Handy–Bessis bounds for the potential −1/r + 2r⁴ (two dimensions, ℓ = 2)

A particle in two dimensions has H = p² + V(r), with V = −1/r + 2r⁴ and ħ = 2m = 1. Its angular momentum is ℓ = 2. Bound the lowest level of this sector, E₀.

Bounds, including derived ones, are rounded outwards (lower ones down, upper ones up). Widths and widening factors come from the printed numbers.

The reduced radial function u obeys −u″ + Uu = Eu, with U = 3.75r⁻² − r⁻¹ + 2r⁴, and vanishes at the origin like r^(5/2). The lowest state has no node, so μₜ = ∫rᵗ Gu dr, with G = r^(5/2), are the moments of a positive measure. For a test function Gh, (H − E)Gh = GR with
  R = −h″ − 5r⁻¹h′ + (2r⁴ − r⁻¹ − E)h.
At E = E₀, ∫GRu dr = 0. Taking h = rᵗ gives
  2μₜ₊₄ − Eμₜ − μₜ₋₁ − t(t + 4)μₜ₋₂ = 0
With μ₀ = 1, in terms of E, μ₁, μ₋₁, μ₂ and μ₃,
  μ₄ = 0.5E + 0.5μ₋₁
  μ₅ = 0.5 + 0.5Eμ₁ + 2.5μ₋₁
  μ₆ = 6 + 0.5μ₁ + 0.5Eμ₂
  μ₇ = 10.5μ₁ + 0.5μ₂ + 0.5Eμ₃

Their Hankel matrix must be positive, also when weighted by r⁻¹. For instance,
  μ₂μ₄ − μ₃² = 0.5Eμ₂ + 0.5μ₂μ₋₁ − μ₃² ≥ 0
  μ₃μ₅ − μ₄² = −0.25E² + 0.5μ₃ − 0.5Eμ₋₁ + 0.5Eμ₁μ₃ + 2.5μ₃μ₋₁ − 0.25μ₋₁² ≥ 0
Where that fails, some h has R > 0, which the integral above forbids at E₀. At E = 8,
  h = r² − 3.8r + 3.75
  h′ = 2r − 3.8
  h″ = 2
  R = 2r⁶ − 7.6r⁵ + 7.5r⁴ − 8r² + 29.4r − 38.2 + 15.25r⁻¹
R is positive for r > 0, with minimum 0.22 at r ≈ 0.893. As h > 0 too, the local energy E + R/h exceeds E, and E₀ > 8 (Barta).
At E = 13,
  h = r⁴ − 5.3r³ + 8r² − 5.5
  h′ = 4r³ − 15.9r² + 16r
  h″ = 12r² − 31.8r + 16
  R = 2r⁸ − 10.6r⁷ + 16r⁶ − 24r⁴ + 67.9r³ − 130.7r² + 103.3r − 24.5 + 5.5r⁻¹
R is positive for r > 0, with minimum 0.10 at r ≈ 1.49. Here h changes sign at r ≈ 1.79. Kept only where h < 0, so that hR < 0, the test function is a trial state of energy below E, so E₀ < 13.
The table has the best bounds found as more moments are used, each with an exactly checked h. Diagonalization guides the search for E. The interval's width is relative to the first excitation energy in this sector, E₁ − E₀ ≈ 11.8.

moments up to | matrix size | E₀ | width | seconds
r⁴ | 3 | none | — | 0.02
r⁶ | 4 | ≥ 8.3 | — | 0.03
r⁸ | 5 | [8.9, 12.2] | 0.28 | 0.03
r¹⁰ | 6 | [9.94, 10.52] | 0.049 | 0.04
r¹² | 7 | [10.166, 10.28] | 0.0097 | 0.05
r¹⁴ | 8 | [10.201, 10.221] | 0.0017 | 0.06
r¹⁶ | 9 | [10.2118, 10.2155] | 3.1×10⁻⁴ | 0.07
r²⁰ | 11 | [10.213088, 10.21323] | 1.2×10⁻⁵ | 0.1
r²⁴ | 13 | [10.2131175, 10.2131226] | 4.3×10⁻⁷ | 0.2
r²⁸ | 15 | [10.2131183, 10.2131186] | 2.5×10⁻⁸ | 0.2

With moments up to r¹⁰: leaving out the matrix weighted by r⁻¹ widens the interval to [6.5, 20.2], by a factor of 24. Any positive factor may multiply both the measure and the test function, which changes the recursion. With moments up to r¹⁰, and factors scaled to the diagonalized state's size:

factor | E₀ | width
exp(−r) | [10.11, 10.59] | 0.041
exp(−3r) | [9.99, 10.39] | 0.034
exp(−7r) | [9.7, 10.8] | 0.093
exp(−0.5r²) | [10.164, 10.29] | 0.011
exp(−1.3r²) | [10.2098, 10.242] | 0.0027
exp(−3r²) | [−17.4, 11.2] | 2.4

With the factor exp(−1.3r²),
  R = −h″ + (5.2r − 5r⁻¹)h′ + (2r⁴ − 6.76r² + 15.6 − r⁻¹ − E)h
  2μₜ₊₄ − 6.76μₜ₊₂ + [5.2(t + 3) − E]μₜ − μₜ₋₁ − t(t + 4)μₜ₋₂ = 0
At E = 10,
  h = r⁴ − 7r³ + 14r² − 8.4r + 10.7
  h′ = 4r³ − 21r² + 28r − 8.4
  h″ = 12r² − 42r + 28
  R = 2r⁸ − 14r⁷ + 21.24r⁶ + 30.52r⁵ − 46.84r⁴ − 92.616r³ + 126.668r² + 42.28r − 99.68 + 31.3r⁻¹
R is positive for r > 0, with minimum 0.17 at r ≈ 1.22. Also h > 0, so E₀ > 10.
At E = 10.3,
  h = r⁴ − 4r² + 1.8r − 9.4
  h′ = 4r³ − 8r + 1.8
  h″ = 12r² − 8
  R = 2r⁸ − 14.76r⁶ + 3.6r⁵ + 34.34r⁴ − 13.168r³ − 31.256r² + 22.9r − 3.62 + 0.4r⁻¹
R is positive for r > 0, with minimum 0.15 at r ≈ 0.840. Here h changes sign at r ≈ 2.25, so E₀ < 10.3.

moments up to | E₀ with this factor | width | seconds
r⁴ | none | — | 0.02
r⁶ | [9.3, 11.2] | 0.16 | 0.03
r⁸ | [10.03, 10.27] | 0.020 | 0.04
r¹⁰ | [10.2098, 10.242] | 0.0027 | 0.04
r¹² | [10.2098, 10.2140] | 3.6×10⁻⁴ | 0.05
r¹⁴ | [10.21288, 10.21335] | 4.0×10⁻⁵ | 0.06
r¹⁶ | [10.213099, 10.213164] | 5.5×10⁻⁶ | 0.08
r²⁰ | [10.2131182, 10.2131193] | 9.3×10⁻⁸ | 0.1

Together, these bounds put E₀ in [10.2131183, 10.2131186].

Perturbation theory about the Coulomb potential −15/r, whose lowest state is r^(5/2) exp(−3r), multiplies that state by 1 + h₁ + h₂ + …, with
  h₁ = (1008r − 140r² − 80r³ − 45r⁴ − 24r⁵)/360
  h₂ = (214467316r² − 30364880r³ − 9062865r⁴ − 1545432r⁵ + 656124r⁶ + 4780080r⁷ + 1694385r⁸ + 509040r⁹ + 108864r¹⁰)/48988800
Its partial sums, of the terms as rounded, compare with the best bounds on E₀ as follows.

order | energy term | sum | (sum − nearer bound)/(E₁ − E₀)
0 and 1 | 187/15 ≈ 12.47 | 12.47 | 0.19
2 | ≈ −13.33 | −0.86 | −0.94
3 | ≈ 296.94 | 296.08 | 24

Let E* be the lowest level for ℓ = 3. With test functions r^(7/2) exp(−1.3r²) h,
  R = −h″ + (5.2r − 7r⁻¹)h′ + (2r⁴ − 6.76r² + 20.8 − r⁻¹ − E)h
  2μₜ₊₄ − 6.76μₜ₊₂ + [5.2(t + 4) − E]μₜ − μₜ₋₁ − t(t + 6)μₜ₋₂ = 0
  μ₄ = −10.4 + 0.5E + 0.5μ₋₁ + 3.38μ₂
  μ₅ = 0.5 − 13μ₁ + 0.5Eμ₁ + 3.5μ₋₁ + 3.38μ₃
  μ₆ = (−67880 + 4225E + 1250μ₁ + 4225μ₋₁ − 10439μ₂ + 1250Eμ₂)/2500
At E = 15.1,
  h = r⁴ − 6r³ + 11r² − 7.4r + 6.2
  h′ = 4r³ − 18r² + 22r − 7.4
  h″ = 12r² − 36r + 22
  R = 2r⁸ − 12r⁷ + 15.24r⁶ + 25.76r⁵ − 35.46r⁴ − 78.776r³ + 101.188r² + 70.34r − 133.26 + 45.6r⁻¹
R is positive for r > 0, with minimum 0.038 at r ≈ 1.38. Also h > 0, so E* > 15.1.
At E = 16,
  h = r² − 2.4r − 0.1
  h′ = 2r − 2.4
  h″ = 2
  R = 2r⁶ − 4.8r⁵ − 6.96r⁴ + 16.224r³ + 15.876r² − 25r − 14.08 + 16.9r⁻¹
R is positive for r > 0, with minimum 0.14 at r ≈ 1.03. Here h changes sign at r ≈ 2.44, so E* < 16.
Moments up to r²⁰ put E* in [15.2841417, 15.2841428], and E* − E₀ in [5.0710231, 5.0710245].